Is there a bond in the 14oσ state of LiH³⁺?

An electron in ℝ³ has H = −½Δ − 3/r_A − 1/r_B in atomic units, with A and B fixed R apart. In ξ = (r_A+r_B)/R and η = (r_B−r_A)/R, the level that becomes 14o in the united atom, 14oσ, has axial angular momentum m = 0, 2 nodes in ξ and 11 nodes in η. With its energy E(R), does W = E + 3/R have a well, or dip under its limit at infinite R?

Bounds are rounded outwards (lower ones down, upper ones up), with the well's depth rounded down and distances after "good to" up. The percentage comes from the printed numbers.

The levels 3sσ, 4pσ, … differ only in η nodes and never cross. At large R the first 11 go to A's n = 3 to 11 and B's n = 3 to 4, so 14oσ ends at −1/32 on A (in a tie B's state is lower, as it feels the larger neighbour), with n = 12 and parabolic numbers n₁ = 2, n₂ = 9. There W ≈ −1/32 + 2/R − 42/R² − 1208/R³ (uncertified), which repels at long range through the charges 1 and 2 of the fragments.

With E = −2p²/R², 2r_Ar_B(H−E) is the sum of X = −∂(ξ²−1)∂ + p²(ξ²−1) − 4Rξ on ξ > 1 and Y = −∂(1−η²)∂ + p²(1−η²) − 2Rη on |η| < 1. X's third eigenvalue α and Y's twelfth β grow with p and cancel at the level, so 14oσ lies above a trial energy exactly when α + β > 0 there. On Laguerre and Legendre series, X and Y are diagonal plus a sum of squares. Dropping the squares beyond a cut gives exact floors under α and β, and zeroing the coefficients beyond it gives ceilings.
An uncertified scan of the curve suggests three distances, and their energies the trial value W = −0.0203, where p² = 1.5R + 0.01015R²:
R = 100, p² ≈ 251.50: α ≥ −298.1 and β ≥ 298.2, so α + β ≥ 0.1.
R = 120, p² ≈ 326.16: α ≤ −359.6 and β ≤ 359.3, so α + β ≤ −0.3.
R = 140, p² ≈ 408.94: α ≥ −421 and β ≥ 422, so α + β ≥ 1.
So W is under −0.0203 at 120 but above it at 100 and 140, and has a minimum between. Shorter cuts at N Laguerre and L Legendre terms show how many that takes:
N | L | W(100) ≥ | W(120) ≤ | W(140) ≥ | well? | time
4 | 19 | −0.03346 | −0.01851 | −0.05516 | undecided | 20 ms
5 | 21 | −0.02280 | −0.02013 | −0.03960 | undecided | 30 ms
5 | 24 | −0.02090 | −0.02031 | −0.03045 | undecided | 30 ms
5 | 27 | −0.02074 | −0.02033 | −0.02082 | undecided | 40 ms
6 | 30 | −0.02028 | −0.02036 | −0.02013 | yes | 30 ms
7 | 33 | −0.02027 | −0.02036 | −0.02012 | yes | 40 ms

Closer triples narrow it. W(108) is at least 1.6×10⁻⁵ under W(106) and 3.6×10⁻⁶ under W(110). W(108.6) is at least 5.3×10⁻⁸ under W(108.4) and 1.2×10⁻⁷ under W(108.8). So a minimum lies within 0.2 of 108.6, where W ≤ −0.020521.

Here are more enclosures along 14oσ. The kinetic energy T, and W's slope, which the virial theorem gives as −(W+T)/R from unrounded values, are uncertified.
R | E | W + 1/32 | T | slope
65 | [−0.0556, −0.0555] | [0.0218, 0.0220] | 0.0538 | −0.00068
87 | [−0.05292, −0.05291] | [0.01281, 0.01283] | 0.0372 | −0.00022
108 | [−0.04830, −0.04829] | [0.01072, 0.01074] | 0.0208 | −2.7×10⁻⁶
143 | [−0.04108, −0.04107] | [0.01114, 0.01116] | 0.0199 | 1.5×10⁻⁶
170 | [−0.03893, −0.03892] | [0.00996, 0.00998] | 0.0289 | −4.5×10⁻⁵
270 | [−0.03561, −0.03560] | [0.00675, 0.00677] | 0.0305 | −2.2×10⁻⁵

To cover the gaps between these points, note that the product RE falls as R grows, with slope −T. So a floor under E at R keeps W ≥ −0.0209 inwards as far as (RE + 3)/(−0.0209):
E(143) ≥ −0.04108 gives RW ≥ −2.87444, good to 137.6.
E(137.6) ≥ −0.04194 gives RW ≥ −2.770944, good to 132.6.
E(132.6) ≥ −0.04281 gives RW ≥ −2.676606, good to 128.1.
E(128.1) ≥ −0.04366 gives RW ≥ −2.592846, good to 124.1.
E(124.1) ≥ −0.04447 gives RW ≥ −2.518727, good to 120.6.
E(120.6) ≥ −0.04524 gives RW ≥ −2.455944, good to 117.6.
E(117.6) ≥ −0.04593 gives RW ≥ −2.401368, good to 114.9.
E(114.9) ≥ −0.04657 gives RW ≥ −2.350893, good to 112.5.
E(112.5) ≥ −0.04716 gives RW ≥ −2.3055, good to 110.4.
E(110.4) ≥ −0.04769 gives RW ≥ −2.264976, good to 108.4.
In all, 21 steps reach 0, the shortest 1.9 long at R = 108. W ≥ −0.0206 takes 48 steps (1.0 s). W ≥ −0.02053 takes 142 steps (3.5 s).

So the least W for R ≤ 143 is in [−0.02053, −0.020521], a gap of 2.1% of the depth 0.000421 that comes next. Leaving the well outwards costs at least 0.000421 hartree, as W(143) ≥ −0.0201. Its bottom is at least 0.010 above −1/32, so this well is only metastable.